An electron in an orthorhombic nanocrystal with 18 facets

In nm, the crystal is cut out by y ≤ 5, x + y ≤ 6, x + z ≤ 7 and x + y + z ≤ 11, with their images under all sign changes. Bound the lowest eigenvalue λ of the continuum −∇² with hard walls, and the confinement energy 38.1λ/m meV for an effective mass of m = 0.1 electron masses.

Bounds are rounded outwards (lower ones down, upper ones up). Gaps, percentages and energies in meV come from the printed bounds.

facet | copies | corners | area | distance from (0, 0, 0) | copies×area/distance
y = 5 | 2 | (−1, 5, −5), (−1, 5, 5), (0, 5, 6), (1, 5, 5), (1, 5, −5), (0, 5, −6) | 22 | 5 | 44/5
x + y = 6 | 4 | (6, 0, −1), (2, 4, −5), (1, 5, −5), (1, 5, 5), (2, 4, 5), (6, 0, 1) | 34√2 | 3√2 | 136/3
x + z = 7 | 4 | (6, 0, 1), (2, 4, 5), (0, 4, 7), (0, −4, 7), (2, −4, 5) | 32√2 | 7√2/2 | 256/7
x + y + z = 11 | 8 | (2, 4, 5), (1, 5, 5), (0, 5, 6), (0, 4, 7) | 3√3/2 | 11√3/3 | 36/11

The volume is 220/3 + 272 + 896/3 + 44 = 688, and a ball of that volume has a lower level (Faber–Krahn), so λ ≥ 0.3290. A trial state that is constant on scaled copies of the surface gives λ ≤ π²Σ(area/distance)/(3×volume) ≈ π²×93.977/(3×688.00), at most 0.4494.

The section at height z or −z has the area S = 70 for 0 ≤ z ≤ 1, 68 + 4z − 2z² for 1 ≤ z ≤ 5, 138 − 20z for 5 ≤ z ≤ 6 and 210 − 44z + 2z² for 6 ≤ z ≤ 7. By Faber–Krahn in the plane it costs at least V = (2.4048255…)²π/S, so the lowest level of −f″ + Vf is a lower bound. With each slab's least V, integrate −f″ + Vf = 0.333f downwards from f(7) = 0:

down to z | largest S | V ≥ | −f′/f
6.8 | 3.280 | 5.53 | 5.34
6.4 | 10.32 | 1.76 | 1.97
6 | 18.00 | 1.00 | 1.26
5.6 | 26.00 | 0.698 | 0.941
5.2 | 34.00 | 0.534 | 0.743
4.8 | 41.12 | 0.441 | 0.607
4.4 | 46.88 | 0.387 | 0.506
4 | 52.00 | 0.349 | 0.426
3.6 | 56.48 | 0.321 | 0.360
3.2 | 60.32 | 0.301 | 0.303
2.8 | 63.52 | 0.286 | 0.254
2.4 | 66.08 | 0.274 | 0.209
2 | 68.00 | 0.267 | 0.168
1.6 | 69.28 | 0.262 | 0.131
1.2 | 69.92 | 0.259 | 0.096
0.8 | 70.00 | 0.259 | 0.064
0.4 | 70.00 | 0.259 | 0.033
0 | 70.00 | 0.259 | 0.0035

With no node and f still growing at the middle, λ ≥ 0.333. Among states even under x → −x, y → −y and z → −z, Liu's Crouzeix–Raviart bound (11676 faces) puts the first two levels above 0.356 and 0.89. Given the second, Lehmann–Goerisch turns each Ritz upper bound into a lower one, here with polynomials on 91 tetrahedra:

degree | functions | lower | upper | gap/upper | time
2 | 125 | 0.3732 | 0.3795 | 1.7% | 20 ms
3 | 415 | 0.37567 | 0.37590 | 0.061% | 50 ms
4 | 978 | 0.375758 | 0.375799 | 0.011% | 0.1 s
6 | 3287 | 0.3757765 | 0.3757820 | 0.0015% | 0.5 s

With 0.3757765 ≤ λ ≤ 0.3757820, the energy is 143.170 to 143.173 meV, of which Faber–Krahn proves 88% and the slices 89%. The lowest level that is odd under x → −x lies in [0.84042, 0.84058], by the same method, so it is 177.02 to 177.10 meV higher. The lowest level that is odd under y → −y lies in [0.78327, 0.78356], by the same method, so it is 155.25 to 155.37 meV higher. The lowest level that is odd under z → −z lies in [0.645687, 0.645779], by the same method, so it is 102.83 to 102.88 meV higher.